The spectral gap from a supersymmetric partner

(a) On the line let W = tanh³x + 6 tanh x − 1/2 and H₋ = −d²/dx² + W² − W′. Its gap Δ is the slowest relaxation rate of the diffusion dX = −2W(X)dt + √2·dB. Bound Δ.
(b) As in (a), with W = tanh³x + 6 tanh x − 3/4.
(c) As in (a), with W = tanh³x + 6 tanh x − 3/2.

Bounds are rounded outwards (lower ones down, upper ones up). Percentages come from the rounded numbers as printed.

(a) With Q = d/dx + W, H₋ = Q†Q annihilates the normalizable exp(−∫W). QQ† has the same spectrum without that zero, so Δ is the lowest level of H = QQ† = −d²/dx² + V, with V = W² + W′. Put t = tanh x ∈ (−1, 1), so that t′ = 1 − t² and V = t⁶ + 9t⁴ − t³ + 33t² − 6t + 25/4, which tends to 225/4 on the left and 169/4 on the right.

The Bakry–Émery bound Δ ≥ inf 2W′ says nothing, as 2W′ = −6t⁴ − 6t² + 12 gets down to 0.

For real w(x), integrating ‖ψ′ + wψ‖² by parts gives H = A†A + U, with A = d/dx + w and U = V + w′ − w². As A†A ≥ 0, Δ ≥ inf U, and a number lies under U if the difference can be written with no negative term.

With w = at, U = t⁶ + 9t⁴ − t³ + (−a² − a + 33)t² − 6t + a + 25/4, and inf U is largest near a = 4.51. For w = 4t,
  w′ = 4 − 4t² and w² = 16t²
  U = t⁶ + 9t⁴ − t³ + 13t² − 6t + 41/4
  U − 19/2 = t⁶ + 9t⁴ − t³ + 13t² − 6t + 3/4 = 12(t − 1/4)² + (1/4)t²(t − 2)² + t⁶ + 35t⁴/4 ≥ 0
so Δ ≥ 19/2 = 9.5.

With w = bt + a, U = t⁶ + 9t⁴ − t³ + (−b² − b + 33)t² − (2ab + 6)t − a² + b + 25/4, and inf U is largest near a = −0.563 and b = 5.40. For w = 43t/8 − 9/16,
  w′ = 43/8 − 43t²/8 and w² = 1849t²/64 − 387t/64 + 81/256
  U = t⁶ + 9t⁴ − t³ − 81t²/64 + 3t/64 + 2895/256
  U − 45/4 = t⁶ + 9t⁴ − t³ − 81t²/64 + 3t/64 + 15/256 = (t + 1/4)²[t²(t − 1/4)² + (73/8)(t − 89/292)² + 11897/719488] + (1521/19712)(t − 19/78)² ≥ 0
so Δ ≥ 45/4 = 11.25.

No orthogonality is needed for an upper bound on the partner. Take ψ = φ = e^(x/2) (sech x)^(11/2), so that ψ′/φ = 1/2 − 11t/2. Averaging over the normalized φ², (n + 11)⟨tⁿ⁺¹⟩ = n⟨tⁿ⁻¹⟩ + ⟨tⁿ⟩, so ⟨t⟩ = 1/11, ⟨t²⟩ = 1/11, ⟨t³⟩ = 3/143, ⟨t⁴⟩ = 3/143 and ⟨t⁶⟩ = 1/143. Then
  kinetic = ⟨121t²/4 − 11t/2 + 1/4⟩ = 11/4 − 1/2 + 1/4 = 5/2
  potential = ⟨t⁶ + 9t⁴ − t³ + 33t² − 6t + 25/4⟩ = 1/143 + 27/143 − 3/143 + 3 − 6/11 + 25/4 = 5079/572
and Δ ≤ 5/2 + 5079/572 = 6509/572 < 11.3794.

So 11.2500 ≤ Δ ≤ 11.3794, a gap of 1.1% of Δ itself. Numerically (uncertified) Δ ≈ 11.37538. On the same scale the lower bounds 9.5000 and 11.2500 miss it by 16% and 1.1%, and the upper by 0.035%.

(b) Put t = tanh x ∈ (−1, 1), so that t′ = 1 − t² and V = t⁶ + 9t⁴ − 3t³/2 + 33t² − 9t + 105/16, which tends to 961/16 on the left and 625/16 on the right.

The Bakry–Émery bound Δ ≥ inf 2W′ says nothing, as 2W′ = −6t⁴ − 6t² + 12 gets down to 0.

With w = at, U = t⁶ + 9t⁴ − 3t³/2 + (−a² − a + 33)t² − 9t + a + 105/16, and inf U is largest near a = 4.07. For w = 9t/2,
  w′ = 9/2 − 9t²/2 and w² = 81t²/4
  U = t⁶ + 9t⁴ − 3t³/2 + 33t²/4 − 9t + 177/16
  U − 53/6 = t⁶ + 9t⁴ − 3t³/2 + 33t²/4 − 9t + 107/48 = (t − 1/2)²[(t + 1/2)²(t² + 9) + (1/2)(t − 1)² + 3/14] + (1215/112)(t − 10/27)² ≥ 0
so Δ ≥ 53/6 > 8.833.

Take ψ = φ = e^x·sech⁶x, so that ψ′/φ = 1 − 6t. Averaging over the normalized φ², (n + 12)⟨tⁿ⁺¹⟩ = n⟨tⁿ⁻¹⟩ + 2⟨tⁿ⟩, so ⟨t⟩ = 1/6, ⟨t²⟩ = 4/39, ⟨t³⟩ = 1/26, ⟨t⁴⟩ = 1/39 and ⟨t⁶⟩ = 2/221. Then
  kinetic = ⟨36t² − 12t + 1⟩ = 48/13 − 2 + 1 = 35/13
  potential = ⟨t⁶ + 9t⁴ − 3t³/2 + 33t² − 9t + 105/16⟩ = 2/221 + 3/13 − 3/52 + 44/13 − 3/2 + 105/16 = 30513/3536
and Δ ≤ 35/13 + 30513/3536 = 40033/3536 < 11.322.

So 8.833 ≤ Δ ≤ 11.322, a gap of 22% of Δ itself. Numerically (uncertified) Δ ≈ 11.2994. On the same scale the lower bound misses it by 22%, and the upper by 0.20%.

(c) Put t = tanh x ∈ (−1, 1), so that t′ = 1 − t² and V = t⁶ + 9t⁴ − 3t³ + 33t² − 18t + 33/4, which tends to 289/4 on the left and 121/4 on the right.

The Bakry–Émery bound Δ ≥ inf 2W′ says nothing, as 2W′ = −6t⁴ − 6t² + 12 gets down to 0.

With w = at², U = t⁶ + (9 − a²)t⁴ − (2a + 3)t³ + 33t² + (2a − 18)t + 33/4, and inf U is largest near a = 4.75. For w = 4t²,
  w′ = 8t − 8t³ and w² = 16t⁴
  U = t⁶ − 7t⁴ − 11t³ + 33t² − 10t + 33/4
  U − 59/8 = t⁶ − 7t⁴ − 11t³ + 33t² − 10t + 7/8 = (t − 1/6)²[t²(t + 1/6)² + (1 − t)(125t/18 + 547/27) + 11009/1296] + (3559/46656 − 59t/1296) ≥ 0
so Δ ≥ 59/8 = 7.375.

Take ψ = φ = e^(3x/2) (sech x)^(11/2), so that ψ′/φ = 3/2 − 11t/2. Averaging over the normalized φ², (n + 11)⟨tⁿ⁺¹⟩ = n⟨tⁿ⁻¹⟩ + 3⟨tⁿ⟩, so ⟨t⟩ = 3/11, ⟨t²⟩ = 5/33, ⟨t³⟩ = 1/13, ⟨t⁴⟩ = 7/143 and ⟨t⁶⟩ = 3/143. Then
  kinetic = ⟨121t²/4 − 33t/2 + 9/4⟩ = 55/12 − 9/2 + 9/4 = 7/3
  potential = ⟨t⁶ + 9t⁴ − 3t³ + 33t² − 18t + 33/4⟩ = 3/143 + 63/143 − 3/13 + 5 − 54/11 + 33/4 = 4903/572
and Δ ≤ 7/3 + 4903/572 = 18713/1716 < 10.906.

So 7.375 ≤ Δ ≤ 10.906, a gap of 32% of Δ itself. Numerically (uncertified) Δ ≈ 10.8795. On the same scale the lower bound misses it by 32%, and the upper by 0.24%.